Moment hierarchy for the mixed-field Ising antiferromagnet on the body-centred cubic lattice, g = 6, h = 1.5

Spins 1/2 with Pauli matrices X, Y, Z sit on the infinite body-centred cubic lattice. Its 3D cell has one site (A), and A(1,0,0) is A shifted by (1,0,0) cells. Each cell's four bonds are equivalent, with J = 1: A–A(1,0,0), A–A(0,1,0), A–A(0,0,1), A–A(1,1,1).
H = Σ J ZᵢZⱼ − h Σ Xᵢ − g Σ Zᵢ counts each bond once, with g = 6 and h = 1.5. Bound the ground-state energy per site, e.

Bounds and proved ranges are rounded outwards (lower ends down, upper ends up), and a tiny safety margin can shift even round values. Gaps and percentages come from the printed numbers.

Let z be the mean of ⟨ZZ⟩ over the bonds, x that of ⟨X⟩ over the sites and m that of ⟨Z⟩ over the sites. Then e = 4z − 1.5 x − 6m. Squares give a first bound. Products are symmetrized, so that anticommuting strings cancel, and a string outside H is bounded by ±1.
Call A site 0 and A(1,0,0), A(−1,0,0), A(0,1,0), A(0,−1,0), A(0,0,1), A(0,0,−1), A(1,1,1), A(−1,−1,−1) sites 1 to 8, with T₁ = Z₀Z₁+Z₀Z₂+Z₀Z₃+Z₀Z₄+Z₀Z₅+Z₀Z₆+Z₀Z₇+Z₀Z₈, T₂ = X₀ and T₃ = Z₀. For V = −1.39 − 0.16 T₁ + 0.48 T₂ + T₃,
  0 ≤ V² = 1.9321 + 0.4448 T₁ − 1.3344 T₂ − 2.78 T₃ + 0.0256 T₁² − 0.1536 T₁T₂ − 0.32 T₁T₃ + 0.2304 T₂² + 0.96 T₂T₃ + T₃².
On average T₁ = 8z, T₂ = x, T₃ = m, T₁² ≤ 64, T₁T₂ = 0, T₁T₃ = 8m, T₂² = 1, T₂T₃ = 0 and T₃² = 1, so 3.5584 z − 1.3344 x − 5.34 m ≥ −4.8009.
Multiplying by 100/89 gives e ≥ −5.39427 + R, with the remainder R = 0.0018 z − 0.00068 x (rounded away from zero). Since z ≥ −1 and x ≤ 1, R ≥ −0.00248. So e ≥ −5.3968.

Any state bounds e from above. These repeat a unit along the given cell vectors, perhaps with commuting or disjoint gates on top, so that interval arithmetic can evaluate them on the infinite lattice.
optimized unit | repeated by | e ≤
two unentangled spins | (1,1,0) (1,0,1) (0,1,1) | −4.2953
two spins with 8 commuting gates exp(−iθSᶻSᶻ), one a bond, in local axes | (1,1,0) (1,0,1) (0,1,1) | −4.2961
one 16-site cluster | (2,2,0) (2,0,2) (0,2,2) | −4.2957
one 16-site cluster joined by four 4-site gates | (2,2,0) (2,0,2) (0,2,2) | −4.2959

The matrix ⟨P†Q⟩ over any list of operators is positive semidefinite in every state. A ground state averaged over symmetries keeps its energy, so entries can be equated under translations and 48 point operations, and many vanish or coincide by spin symmetries and time reversal. Optimizing over the remaining entries, or moments, is a semidefinite program, whose dual certificate is verified in interval arithmetic. The list is centred on A, with 1 included, and reach is the sum of an operator's sites' distances from the centre, in bonds. For example, with A, A(1,0,0), A(−1,0,0), A(0,1,0) as sites 0 to 3, the matrix's real part includes
P \ Q | Z₀ | Z₁ | Z₂ | Z₃ | iY₀
Z₀ | 1 | z | z | z | x
Z₁ | z | 1 | ⟨Z₁Z₂⟩ | ⟨Z₁Z₃⟩ | 0
Z₂ | z | ⟨Z₁Z₂⟩ | 1 | ⟨Z₂Z₃⟩ | 0
Z₃ | z | ⟨Z₁Z₃⟩ | ⟨Z₂Z₃⟩ | 1 | 0
iY₀ | x | 0 | 0 | 0 | 1

rung | operators added (how many) | moments | e ≥ | relative gap to −4.2961 | uncertified z, x, m | seconds
1 | X, Y, Z to reach 1 (27); H's own bond strings to reach 1 (8) | 24 | −4.3606 | 1.5% | −0.74, 0.43, 0.13 | <0.1
2 | X, Y, Z to reach 2 (105); H's own bond strings to reach 3 (64) | 120 | −4.3413 | 1.1% | −0.74, 0.41, 0.13 | 0.3
3 | other Pauli strings on bonds to reach 1 (64) | 263 | −4.3010 | 0.11% | −0.78, 0.38, 0.10 | 0.7
4 | X, Y, Z to reach 3 (273) | 477 | −4.2994 | 0.077% | −0.78, 0.37, 0.10 | 3

Starting from rung 3's −4.3010, each group of operators is either dropped or extended by one shell, and the extensions' gains were used to choose rung 4:
operators | e ≥ if dropped | next reach (how many) | moments | e ≥ if extended
X, Y, Z | −4.3104 | 3 (273) | 477 | −4.2994
H's own bond strings | −4.3015 | 5 (216) | 460 | −4.3005
other Pauli strings on bonds | −4.3413 | not run | – | –
Dropping other Pauli strings on bonds costs most, 0.0403 or 822% of that rung's gap. Of the extensions that were run, that of X, Y, Z gains most, 0.0016 or 33% of that rung's gap.

Rung 4 raises the −5.3968 worked out above to −4.2994, with a separate certificate that isn't printed. So −4.2994 ≤ e ≤ −4.2961. Diagonalizing 16 sites with periods (2,2,0) (2,0,2) (0,2,2) gives an uncertified −4.2962. Minimizing and maximizing a mean under rung 3 and e ≤ −4.2961 bounds it too.
symmetry-averaged mean | rung 4, uncertified | best trial state | proved range
z | −0.779 | −0.784 | −0.830 to −0.717
x | 0.374 | 0.368 | 0.332 to 0.420
m | 0.104 | 0.101 | 0.078 to 0.135
ZZ on A–A(1,1,0) (2 steps) | 0.802 | not run | 0.754 to 0.845
ZZ on A–A(1,−1,0) (2 steps) | 0.800 | not run | 0.753 to 0.844
ZZ on A–A(2,1,0) (3 steps) | −0.776 | not run | −0.831 to −0.714
ZZ on A–A(2,−1,0) (3 steps) | −0.776 | not run | not run
ZZ on A–A(2,2,0) (4 steps) | 0.802 | not run | not run

At other values of h, rung 3 and a state with commuting gates, its repeating unit and angles chosen afresh for each row, give these bounds, beside the rung's uncertified means:
h | e ≥ | e ≤ | relative gap | z | x | m | ZZ on A–A(1,1,0)
0 | −4.0001 | −3.9999 | 0.0050% | −1.00 | 0.00 | 0.00 | 1.00
0.5 | −4.0355 | −4.0353 | 0.0050% | −0.97 | 0.14 | 0.01 | 0.97
1 | −4.1386 | −4.1371 | 0.036% | −0.89 | 0.27 | 0.05 | 0.89
2 | −4.5123 | −4.5024 | 0.22% | −0.66 | 0.47 | 0.16 | 0.71
2.5 | −4.7651 | −4.7488 | 0.34% | −0.54 | 0.54 | 0.21 | 0.63
3.5 | −5.3764 | −5.3445 | 0.60% | −0.31 | 0.68 | 0.29 | 0.48